Building the Kantorovich potential of four electrons on 12 sites of a triangular lattice

A finite lattice model has four electrons, at most two per site. Along two unit vectors at 60°, the sites are A (2,0), B (3,0), C (2,1), D (3,1), E (1,2), F (2,2), G (3,2), H (0,3), J (2,3), K (3,3), L (2,4), M (1,5):

   A B
    C D
   E F G
  H   J K
       L
      M

The Coulomb pair energy 120/r is rounded to w = 120, 69, 60, 45, 40, 35, 33, 30, 28, 26 at squared distances r² = 1, 3, 4, 7, 9, 12, 13, 16, 19, 21. A pair on one site has w = 180. The mean occupations are ρ = A 0.35, B 0.35, C 0.2, D 0.4, E 0.15, F 0.5, G 0.3, H 0.4, J 0.35, K 0.15, L 0.45, M 0.4. A plan is a mixture of configurations (lists of occupied sites) with these means, and V is the least mean repulsion of any plan. No quantum state with these occupations has less.

The pair energies are
    A   B   C   D   E   F   G   H   J   K   L   M
A 180 120 120  69  69  60  45  45  40  33  30  26
B     180 120 120  60  69  60  40  45  40  33  28
C         180 120 120 120  69  60  60  45  40  33
D             180  69 120 120  45  69  60  45  35
E                 180 120  60 120  69  45  45  40
F                     180 120  69 120  69  60  45
G                         180  45 120 120  69  45
H                             180  60  40  45  45
J                                 180 120 120  69
K                                     180 120  60
L                                         180 120
M                                             180

Given any potential u on the sites, call a configuration's repulsion minus its sum of u its net energy. If c is the lowest of the 1221 net energies, averaging gives V ≥ c + Σ u_i ρ_i. Start from the potential of ρ less the one unit of charge nearest the site (its own first), rounded: u = A 135, B 161, C 218, D 210, E 188, F 236, G 211, H 142, J 221, K 170, L 166, M 122. The lowest is CGHL, with c = 328 − 218 − 211 − 142 − 166 = −409, so V ≥ −409 + 723.85 = 314.85.

If every lowest configuration has at most k electrons in a set S, but ρ(S) > k, raising u on S by δ gains δ(ρ(S) − k), until a fuller configuration ties. Each step scans many sets for an S with a large gain. It lists the configurations that are lowest, then one that ties with them soonest and its present net energy.
1. S = ABDFJK has ρ = 2.1 but gets none from CGHL. BFHK has 3 there, at 327 − 161 − 236 − 142 − 170 = −382, so δ = 27/3 = 9. Now u = (144, 170, 218, 219, 188, 245, 211, 142, 230, 179, 166, 122), c = −409, V ≥ 333.75.
2. S = DFG has ρ = 1.2 but gets 1 from BFHK, CGHL. ADFL has 2 there, at 384 − 144 − 219 − 245 − 166 = −390, so δ = 19. Now u = (144, 170, 218, 238, 188, 264, 230, 142, 230, 179, 166, 122), c = −428, V ≥ 337.55.
3. S = FGJ has ρ = 1.15 but gets 1 from ADFL, BFHK, CGHL. AFGL has 2 there, at 384 − 144 − 264 − 230 − 166 = −420, so δ = 8. Now u = (144, 170, 218, 238, 188, 272, 238, 142, 238, 179, 166, 122), c = −436, V ≥ 338.75.
4. S = ABCJM has ρ = 1.65 but gets 1 from ADFL, AFGL, BFHK, CGHL. ADJM has 3 there, at 308 − 144 − 238 − 238 − 122 = −434, so δ = 2/2 = 1. Now u = (145, 171, 219, 238, 188, 272, 238, 142, 239, 179, 166, 123), c = −437, V ≥ 339.4.
5. S = ABCEFHJLM has ρ = 3.15 but gets 3 from ADFL, ADJM, AFGL, AFGM, BFGM, BFHK, CGHL, DEJM. BFHL has 4 there, at 316 − 171 − 272 − 142 − 166 = −435, so δ = 2. Now u = (147, 173, 221, 238, 190, 274, 238, 144, 241, 179, 168, 125), c = −443, V ≥ 339.7.
6. S = CFJ has ρ = 1.05 but gets 1 from ADFL, ADJM, AFGL, AFGM, BFGM, BFHK, BFHL, CGHL, DEJM. CDJM has 2 there, at 386 − 221 − 238 − 241 − 125 = −439, so δ = 4. Now u = (147, 173, 225, 238, 190, 278, 238, 144, 245, 179, 168, 125), c = −447, V ≥ 339.9.
7. S = ABCE has ρ = 1.05 but gets 1 from ADFL, ADJM, AFGL, AFGM, BFGM, BFHK, BFHL, CDJM, CGHL, DEJM. BEGL has 2 there, at 327 − 173 − 190 − 238 − 168 = −442, so δ = 5. Now u = (152, 178, 230, 238, 195, 278, 238, 144, 245, 179, 168, 125), c = −452, V ≥ 340.15.

The lowest configurations can now be mixed into ρ, and such a plan attains the bound:
probability | configuration | repulsion | sum of u
0.15 | ADJM | 69 + 40 + 26 + 69 + 35 + 69 = 308 | 760
0.15 | BFHK | 69 + 40 + 40 + 69 + 69 + 40 = 327 | 779
0.15 | BFHL | 69 + 40 + 33 + 69 + 60 + 45 = 316 | 768
0.1 | AFGL | 60 + 45 + 30 + 120 + 60 + 69 = 384 | 836
0.1 | CDJM | 120 + 60 + 33 + 69 + 35 + 69 = 386 | 838
0.1 | CGHL | 69 + 60 + 40 + 45 + 69 + 45 = 328 | 780
0.1 | DEJM | 69 + 69 + 35 + 69 + 40 + 69 = 351 | 803
0.05 | ADFL | 69 + 60 + 30 + 120 + 45 + 60 = 384 | 836
0.05 | AFGM | 60 + 45 + 26 + 120 + 45 + 45 = 341 | 793
0.05 | BEGL | 60 + 60 + 33 + 60 + 45 + 69 = 327 | 779
Hence V = 0.15·308 + 0.15·327 + 0.15·316 + 0.1·384 + 0.1·386 + 0.1·328 + 0.1·351 + 0.05·384 + 0.05·341 + 0.05·327 = 340.15, which is 299.01 below the mean field, ½Σ_ij w_ij ρ_i ρ_j ≈ 639.16. Relative to that 299.01, the gap was 8.5% initially, 0.87% after step 2, 0.25% after step 4 and 0.084% after step 6.